A Landau-level droplet of four spin-polarized fermions at L = 13 with Gaussian repulsion: bounds from smaller clusters

Four spin-polarized fermions in the plane are restricted to one Landau level, with orbitals of angular momentum 0, 1, 2, … and total angular momentum L = 13, which leaves 11 states. A pair of relative angular momentum m (odd) has the energy V_m = (9/10)^m, as for a Gaussian potential in the lowest level. Bound the least interaction energy E.

Bounds are rounded outwards (lower ones down, upper ones up), the certificate's constant down, and the first term of each S(x) up. Gaps come from the printed numbers.

The energy is Σ V_m n_m, where n_m ≥ 0 is the mean number of pairs with that m, so conditions on the n_m bound it from below. The m of the 6 pairs sum to 4/2 times the part of L that isn't in the centre of mass, so Σ m n_m ≤ 4·13/2 = 26, a mean m ≤ 13/3. The optimum, on the convex hull of V_m, is n₃ = 2 and n₅ = 4, with V₃ = 0.729 and V₅ = 0.59049, so E ≥ 2·0.729 + 4·0.59049 → 3.819.

The guiding-centre structure factor at wave number √x is a mean square. Averaged over directions, that says S(x) = 2 exp(x/2) + Σ n_m L_m(x) ≥ 0, with Laguerre's L_m. With the first term rounded up, that optimum has S(0.8) ≈ 2.99 + 2·(−0.525) + 4·(−0.571) ≈ −0.3. Imposing it at 19 points up to x = 5 gives 3.836, at n₁ ≈ 0.519, n₃ ≈ 0.962 and n₅ ≈ 4.52 (rounded afterwards). The rounded certificate is V_m ≥ 0.9479 − 0.065 m + 0.057 L_m(0.7) for m = 1, 3, …, 13, so E ≥ 6·0.9479 − 0.065·26 − 0.057·2.84 ≥ 3.835. The unrounded certificate, which isn't printed, proves the stronger 3.836.

Clusters give another bound. Let e_k(M) be the least energy of k particles with angular momentum M. Any k of the four have the same energy per pair as the whole, and a mean internal M ≤ 13(k − 1)/3, so the lower convex hull of e_k over all M ≤ 13 bounds that energy. Only M near the mean are listed, but the hull also takes in the others, bounded by diagonalization or by the hull for k − 1.
k = 3, mean M ≤ 26/3: for M = 4 to 13, e₃ ≥ 2.5717, 2.3457, 2.2052, 2.1501, 2.0288, 1.8906, 1.8762, 1.7532, 1.6209, 1.6209. The one internal state at M = 6 has (9 V₁ + 30 V₃ + 9 V₅)/16. The hull rests on M = 6 and 9, so E ≥ (6/3)·[(1/9)·2.2052 + (8/9)·1.8906] ≥ 3.851.

From above, the best single configuration, in the orbitals 1, 3, 4, 5, has n₁, n₃, …, n₁₃ ≈ 1.91, 1.14, 1.47, 0.98, 0.49, 0, 0 and, from all its unrounded n_m, E ≤ 4.083. Diagonalization gives 1.47, 1.10, 1.74, 1.33, 0.36, 3×10⁻⁵, 0 and E ≤ 3.930.
bound | largest matrix | E ≥ | gap/3.930 | time
pairs | 1 | 3.819 | 2.8% | –
pairs and S(x) | 1 | 3.836 | 2.4% | 2 ms
k = 3 | 14 | 3.851 | 2.0% | 10 ms

For L = 10 to 15, the best of these methods, rerun at each L, put E in [4.270, 4.302], [4.130, 4.249], [3.990, 4.066], [3.851, 3.930], [3.721, 3.781], [3.601, 3.715]. So it falls strictly on reaching L = 11, 12, 13, 14 and 15, where the lowest state can't be a centre-of-mass excitation.